Saturation field of competing exchange on an eight-coordinated cubic net, J = (−1, 0.8)

Spins 1/2 sit on an infinite eight-coordinated cubic net. Its 3D cell has six sites (A1 to A6), and A2(−1,0,0) is A2 shifted by (−1,0,0) cells. Each cell's 24 bonds form two symmetry classes:
class 1, J₁ = −1: A1–A2(−1,0,0), A1–A3(−1,−1,−1), A1–A4(0,0,−1), A1–A5(0,1,0), A2–A3(0,0,−1), A2–A5(1,1,1), A2–A6(0,1,0), A3–A4(0,1,0), A3–A6(−1,0,0), A4–A5(−1,0,0), A4–A6(−1,−1,−1), A5–A6(0,0,−1) (making a connected net)
class 2, J₂ = 0.8: A1–A2, A1–A3, A1–A4, A1–A5, A2–A3, A2–A5, A2–A6, A3–A4, A3–A6, A4–A5, A4–A6, A5–A6 (making octahedra)
H = Σ J Sᵢ·Sⱼ − h Σ Sᶻᵢ counts each bond once, with ħ = 1. Bound h*, the least h at which the fully polarized state is a ground state.

Bounds are rounded outwards (lower ones down, upper ones up), and a tiny safety margin can shift even round values. Gaps come from the printed bounds.

Let p₁, p₂ average the singlet projector Π = 1/4 − S·S by class, and n average ν = 1/2 − Sᶻ. A cell's energy exceeds the polarized state's by 12p₁ − 9.6 p₂ + 6hn. Since 0 ≤ Πᵢⱼ ≤ νᵢ + νⱼ, and the antiferromagnetic couplings sum to 3.2 at A1, h* ≤ 3.2.

Give a magnon, or one flipped spin, the amplitudes u = −1, −1, 1, 1, 1, −1 on A1, A2, A3, A4, A5, A6, changing sign with each step along the third axis. A bond's Π is then (Δu)²/2, and by class Σ(Δu)² is 2 × 2² = 8 and 8 × 2² = 32. So h* ≥ (−8 + 0.8 × 32)/(2 × 6) = 22/15 > 1.466.

This optimized state lies below the polarized one for h under its entry, by interval arithmetic.
state | h* ≥
one magnon, with Bloch phases (90°, 90°, 90°) per cell | 2.132
A search for compact bound states of two, three or four magnons found none that beats one magnon.

Spread the coefficients of 12p₁ − 9.6 p₂ + 6hn over a cluster to make an operator W, perhaps with added terms whose weights cancel over equivalent places. If W ≥ 0, then summing its symmetry copies shows that no state lies below the polarized one, so h* ≤ h. Here are two of 46 clusters tried with tuned weights, each the best trade-off of bound and simplicity in its size range:
I, a class-2 triangle with three of its 15 neighbours: A1, A2, A5, A3(0,0,−1), A4(0,0,−1), A6(0,0,−1)
II, a square with four of its 20 neighbours: A1, A2, A3(0,0,−1), A4(0,0,−1), A5, A6(0,0,−1), A1(1,0,0), A3(0,−1,−1)
The table has the best h at which a search by Newton's method certified each, to 0.001, with the number of free weights in brackets.
cluster | sites | equal weights | tuned weights | added pair terms | added three-site terms | gap relative to 2.132 | seconds
I | 6 | 2.401 | none free | none free | none free | 13% | 0.3
II | 8 | 3.080 | 2.140 (8) | 2.133 (26) | 2.133 (72) | 0.047% | 1

At h = 2.14, number the sites of II from 1 to 8 and share out these weights evenly:
Π, class 1, total 12: 3.39 over 1–4, 2–3; 6.123 over 2–7, 4–8; −0.284 over 5–6; 2.771 over 7–8
Π, class 2, total −9.6: −4.167 over 1–2, 3–4; −2.496 over 1–5, 3–6; −2.937 over 2–5, 4–6
ν, total 12.84: 4.646 over 1, 3; 4.756 over 2, 4; 4.068 over 5, 6; −0.63 over 7, 8
With 1 to 6 flipped spins, W's lowest levels are 0.00057, 0.084, 0.14, 0.00026, 1.8, 4.2, and no other sector of flipped spins goes below the least of them. Interval Cholesky factorization proves W ≥ 0.00025 outside the polarized state, where it vanishes, so h* ≤ 2.14.

The best upper bound is the table's entry for II with added pair terms, whose certificate isn't printed. So 2.132 ≤ h* ≤ 2.133. The two sides are only 0.001 apart.